The saturation field of the Hubbard model with correlated hopping on the Bernal bilayer of honeycomb lattices

Spin-½ electrons move on an infinite two-dimensional lattice with sites A, B, C and D in each cell. Each cell's bonds, with the far end's cell offset in brackets, are of two types:
  α (in the layers): A–B, C–D, B–A(1,0), D–C(1,0), B–A(0,1), D–C(0,1), with t = 1, κ = 0.6
  β (between the layers): B–C, with t = 0.5, κ = 0.3
Coordination numbers are 3 for A and D, and 4 for B and C.

  H = Σ_bonds [−t T_ij + κ(X_ij + X_ji)] + Σ_sites U d_i,

with T_ij = Σ_σ (c†_iσ c_jσ + h.c.), n_i = n_i↑ + n_i↓, d_i = n_i↑ n_i↓ and X_ij = Σ_σ (c†_iσ c_jσ + h.c.) n_i,−σ. Here U = 6. There is n = 1 electron per site. A field adds −ω times the total Sᶻ. What is the least ω = ω_c at which the state with all spins up is a ground state?

Bounds are rounded outwards (lower ones down, upper ones up), and Lanczos's values of Δ up. Percentages come from the printed bounds.

A lower bound on ω_c. The polarized state cannot hop, and is an eigenstate of H with energy 0 per site. If one flipped spin changes H by Δ, a dilute gas of them wins for ω < −Δ. Apply −S⁻_A + S⁻_B − S⁻_C + S⁻_D, summed over the cells R with phase exp(ik·R) at k = (0, 0). Lanczos's recursion from this state has the diagonal elements 0, 6, 2592/433, ≈5.8003, ≈3.5334 and squared couplings 2, 1.3856, ≈2.2682, ≈2.5063. Numbers marked ≈ are rounded from exact fractions, which the later steps use. Two vectors give Δ = 3 − √(9 + 2) ≤ −0.3166, and further ones −0.3274, −0.3281 and −0.3282.
A larger basis has every configuration, up to translation, that H reaches in a few steps from a flip within one site. With 114 of them, the lowest Δ is about −0.329 at k = (0, 0), −0.292 at (0, π/2), −0.231 at (0, π), −0.280 at (π/3, −π/3), −0.192 at (2π/3, −2π/3), −0.267 at (2π/3, 2π/3) and −0.231 at (π, π/2). At k = (0, 0) the proved bounds are:
steps | configurations | ω_c is at least
1 | 18 | 0.3171
2 | 54 | 0.3279
3 | 114 | 0.3285
Going on to 774 configurations adds nothing at this precision.
The flip can also fall apart. A hole at k = (0, 0) changes H by at most −3.2603, and a distant down electron at k = (0, 0) by at most 5.3480, which together prove nothing.

An upper bound. Spread the terms of one cell of H − ωSᶻ − μ Σ n_i over equivalent places in a cluster operator h, or in several (I, II, …). The whole is then a positive sum of symmetric copies of these, so if all spins up is lowest in each, it is an exact ground state. The table has the least ω for which this was proved, with each type of term's total shared equally and with the shares optimized. In equal sharing, each of several clusters counts once for every symmetric copy that it has per cell. The equivalent sites are A ~ D and B ~ C. Sites are named by position, so B10 is site B of cell (1,0).
row | sites | bonds | equal weights | optimized | excess over 0.3285 | seconds
(a) | A00 B00; B00 C00 | 1α; 1β | 1.085 | 0.975 | 197% | 0.1
(b) | A00 B00 C00 | 1α 1β | 1.541 | 0.857 | 161% | 0.1
(c) | B00 C00 D00 A01 | 2α 1β | 0.856 | 0.856 | 161% | 0.1
(d) | A00 B00 C00 A01 | 2α 1β | 1.278 | 0.627 | 91% | 0.2
(e) | B00 C00 D00 A01 A10 | 3α 1β | 0.838 | 0.627 | 91% | 0.5
(f) | A00 B00 C00 A01 A10 | 3α 1β | 1.086 | 0.498 | 52% | 0.5
(g) | B00 C00 D00 A01 B01 C01 | 4α 2β | 0.622 | 0.622 | 89% | 1
(h) | A00 B00 C00 A01 B01 A10 | 4α 1β | 1.072 | 0.431 | 31% | 2
(i) | B00 C00 A01 B01 A10 B10 A11 | 6α 1β | 0.625 | 0.484 | 47% | 5
(j) | A01 B01 C01 A02 B10 A11 B11 | 5α 1β | 1.035 | 0.381 | 16% | 8

Row (a), with sites numbered from 1 as listed, has bonds α 12 in I and β 12 in II. At ω = 0.98 and μ = 2.895, take
  h on I = −6 T_12 + 3.6 X_12 + 3.6 X_21 + 12 d_1 + 9.981 d_2 − 5.79 n_1 − 4.78 n_2 − 1.96 Sᶻ_1 − 1.679 Sᶻ_2.
  h on II = −0.5 T_12 + 0.6(X_12 + X_21)/2 + 2.019(d_1 + d_2)/2 − 1.01(n_1 + n_2)/2 − 0.281(Sᶻ_1 + Sᶻ_2)/2.
All spins up has −12.3895 and −1.1505. With Sᶻ lower by ½, 1, 3/2, … the lowest levels exceed that by about 0.17, 0.009, 2.00, 3.64 on I; 0.08, 0.001, 0.22, 0.28 on II. So ω_c ≤ 0.98. The table's 0.975 has a separate certificate, not shown, with less rounded coefficients.

Row (b) has bonds α 12, β 23. At ω = 0.86 and μ = 5.212, take
  h = −6 T_12 − 0.5 T_23 + 3.6 X_12 + 3.6 X_21 + 0.392 X_23 + 0.208 X_32 + 12 d_1 + 11.992 d_2 + 0.008 d_3 − 10.424 n_1 − 10.407 n_2 − 0.017 n_3 − 1.72 Sᶻ_1 − 1.689 Sᶻ_2 − 0.031 Sᶻ_3.
All spins up has −22.568. The levels exceed that by about 0.001, 0.004, 0.02, 0.04, 2.96, 3.44. So ω_c ≤ 0.86. The table's 0.857 has a separate certificate.

Row (d) has bonds α 12 24, β 23. At ω = 0.63 and μ = 3.885, take
  h = −6(T_12 + T_24)/2 − 0.5 T_23 + 3.6(X_12 + X_42)/2 + 3.6(X_21 + X_24)/2 + 0.283 X_23 + 0.317 X_32 + 12(d_1 + d_4)/2 + 11.969 d_2 + 0.031 d_3 − 7.77(n_1 + n_4)/2 − 7.725 n_2 − 0.045 n_3 − 1.26(Sᶻ_1 + Sᶻ_4)/2 − 1.224 Sᶻ_2 − 0.036 Sᶻ_3.
All spins up has −16.8. The levels exceed that by about 0.001, 0.004, 0.02, 0.04, 0.50, 0.52, 2.44, 2.52. So ω_c ≤ 0.63. The table's 0.627 has a separate certificate.

Row (f) has bonds α 12 24 25, β 23. At ω = 0.5 and μ = 3.82, take
  h = −6(T_12 + T_24 + T_25)/3 − 0.5 T_23 + 3.6(X_12 + X_42 + X_52)/3 + 3.6(X_21 + X_24 + X_25)/3 + 0.273 X_23 + 0.327 X_32 + 12(d_1 + d_4 + d_5)/3 + 11.962 d_2 + 0.038 d_3 − 7.64(n_1 + n_4 + n_5)/3 − 7.588 n_2 − 0.052 n_3 − (Sᶻ_1 + Sᶻ_4 + Sᶻ_5)/3 − 0.964 Sᶻ_2 − 0.036 Sᶻ_3.
All spins up has −16.28. The levels exceed that by about 0.001, 0.002, 0.01, 0.03, 0.23, 0.25, 0.47, 0.49, 1.92, 2.00. So ω_c ≤ 0.5. The table's 0.498 has a separate certificate.

Row (j) is best, and equal weights reach only 0.622. Result: 0.3285 ≤ ω_c ≤ 0.381. So no larger complex can lie more than 0.0525 per flip below the best of the trial states. The upper bound comes from row (j), by a separate certificate that is not shown.